A donor in a prolate valley

The masses along x, y and z are 1, 1 and 20. In effective atomic units H = ½p_x² + ½p_y² + 0.025p_z² − 1/r. Enclose E, the second level with L_z = m = 1 and odd parity under z → −z, in the 3D continuum.

Bounds are rounded outwards (lower ones down, upper ones up). Gaps and percentages come from the printed numbers.

Lowering every inverse mass to 0.05 leaves a Coulomb level with n = 4, so E ≥ −1/(2·0.05·4²) ≥ −0.62500.

To prove E ≥ ε, show that H − ε has at most one negative eigenvalue. For a share t of the kinetic energy, write H − ε = [t(p² + λ²)/2 − 1/r] + W. The bracket is diagonal in the Sturmians, which are Coulomb functions with the common exponent λ and ⟨1/r⟩ = 1. Its entries are tλn − 1, with n = radial nodes + ℓ + 1, so only the first few are negative. W is a sum of squares ‖Xψ‖². Projecting each Xψ on a few Sturmians can only lower it, and leaves a finite matrix (Bazley–Fox).

Take t = 0.05, λ = 2.5 and ε = −0.15626, so that W = 0.475(p_x² + p_y²) + 0.00001. Drop the last term, which is positive. Let c₁ to c₉ be ψ's coefficients on (nℓ) = 3d, 4d, 5d, 5g, 6d, 6g, 7d, 7g, 7i. The bracket is nonnegative on all others, and on these it gives
  −0.625c₁² − 0.5c₂² − 0.375c₃² − 0.375c₄² − 0.25c₅² − 0.25c₆² − 0.125c₇² − 0.125c₈² − 0.125c₉².
Projected on n ≤ 6, the term in p_x² + p_y² adds
  2.025(c₁ + 0.3927c₂ − 0.04160c₃ + 0.5225c₄ − 0.08151c₅ + 0.1983c₆ − 0.04076c₇ + 0.07750c₈)²
  + 2.284(c₂ + 0.4498c₃ − 0.03060c₄ − 0.2076c₅ + 0.5049c₆ − 0.1038c₇ + 0.1974c₈)²
  + 2.284(c₃ − (√6/36)c₄ + (5√6/46)c₅ − (√15/138)c₆ − (13√6/138)c₇ + 0.4388c₈)²
  + 2.364(c₄ + (6√10/215)c₆ − 0.09721c₈ + 0.6679c₉)²
  + 1.328(c₅ − (√10/30)c₆ + (2/3)c₇ − (√55/30)c₈)²
  + 0.7733(c₆ + (√22/11)c₈ − (√770/154)c₉)²
  + 0.5938(c₇)²
  + 0.5938(c₈)²
  + 0.5938(c₉)².
The sum has the diagonal 1.40, 2.10, 2.37, 2.55, 1.35, 1.22, 1.21, 1.25, 1.55. Eliminating c₉ down to c₁ gives the pivots 1.55, 1.22, 1.00, 0.950, 0.653, 0.779, 0.524, −0.050, 3.48. With only one negative pivot, E ≥ −0.15626.

Now every square is projected on n ≤ N + 1 and ℓ ≤ max ℓ + 1. The upper bound is Rayleigh–Ritz's on n ≤ N, with its own λ, and both are checked in interval arithmetic.
N | max ℓ | functions | λ | t | lower | upper | gap/binding | seconds, given λ
4 | 3 | 2 | 2.9 | 0.05 | −0.22 | −0.052 | 1.8 | 0.07
5 | 4 | 4 | 2.6 | 0.049 | −0.166 | −0.058 | 1.2 | 0.07
7 | 6 | 9 | 2.6 | 0.039 | −0.133 | −0.074 | 0.63 | 0.07
9 | 8 | 16 | 2 | 0.049 | −0.112 | −0.0840 | 0.30 | 0.08
12 | 11 | 30 | 1.5 | 0.049 | −0.1000 | −0.0894 | 0.11 | 0.08
16 | 12 | 54 | 2 | 0.047 | −0.0955 | −0.0915 | 0.043 | 0.08
22 | 14 | 98 | 2 | 0.046 | −0.09396 | −0.09246 | 0.016 | 0.1
30 | 17 | 168 | 1.5 | 0.049 | −0.09345 | −0.09288 | 0.0061 | 0.2
42 | 21 | 310 | 1.5 | 0.049 | −0.093208 | −0.093129 | 8.5e-4 | 0.4
58 | 26 | 572 | 2 | 0.046 | −0.0931743 | −0.0931704 | 4.2e-5 | 1
λ and t are only roughly tuned in each row, so a row can do worse than an earlier bound. The binding energy obeys 0.0931704 ≤ −E ≤ 0.0931743, and relative gaps use its lower end. The earlier lower bounds fall short of the best upper one by 571% (heaviest mass) and 68% (the worked projection).

At N = 42 and ε = −0.093208, W = 0.4755(p_x² + p_y²) + 0.0005p_z² + 0.038083. Without the term in p_x² + p_y², the bound is −0.64; without p_z², the bound is −0.09374.

Keeping only the lowest angular momenta, at N = 42 and the same λ, with t searched afresh:
max ℓ | its weight in ψ at N = 58 (uncertified) | lower | upper
2 | 0.5235 | none found | −0.0527
4 | 0.2275 | none found | −0.0693
6 | 0.1247 | none found | −0.0797
8 | 0.0681 | none found | −0.0860
10 | 0.0328 | −0.1023 | −0.0896

The best Ritz function's moments (uncertified) are ⟨1/r⟩ ≈ 0.186, ⟨x² + y²⟩ ≈ 39.8, ⟨z²⟩ ≈ 10.7, ⟨p_x² + p_y²⟩ ≈ 0.134 and ⟨p_z²⟩ ≈ 1.04.

Other levels, bounded the same way:
sector | level | lower | upper | level − E ≥ | ≤
m = 0, even in z | 1 | −1.051166 | −1.051143 | −0.957996 | −0.957968
m = 0, odd in z | 1 | −0.512649 | −0.512641 | −0.419479 | −0.419466
m = 1, even in z | 1 | −0.184272 | −0.184270 | −0.091102 | −0.091095
m = 1, odd in z | 1 | −0.135505 | −0.135503 | −0.042335 | −0.042328

Varying the mass along z:
mass along z | binding at least | at most
6 | 0.063488 | 0.063490
14 | 0.083971 | 0.083973
20 | 0.093170 | 0.093175
28 | 0.101960 | 0.102021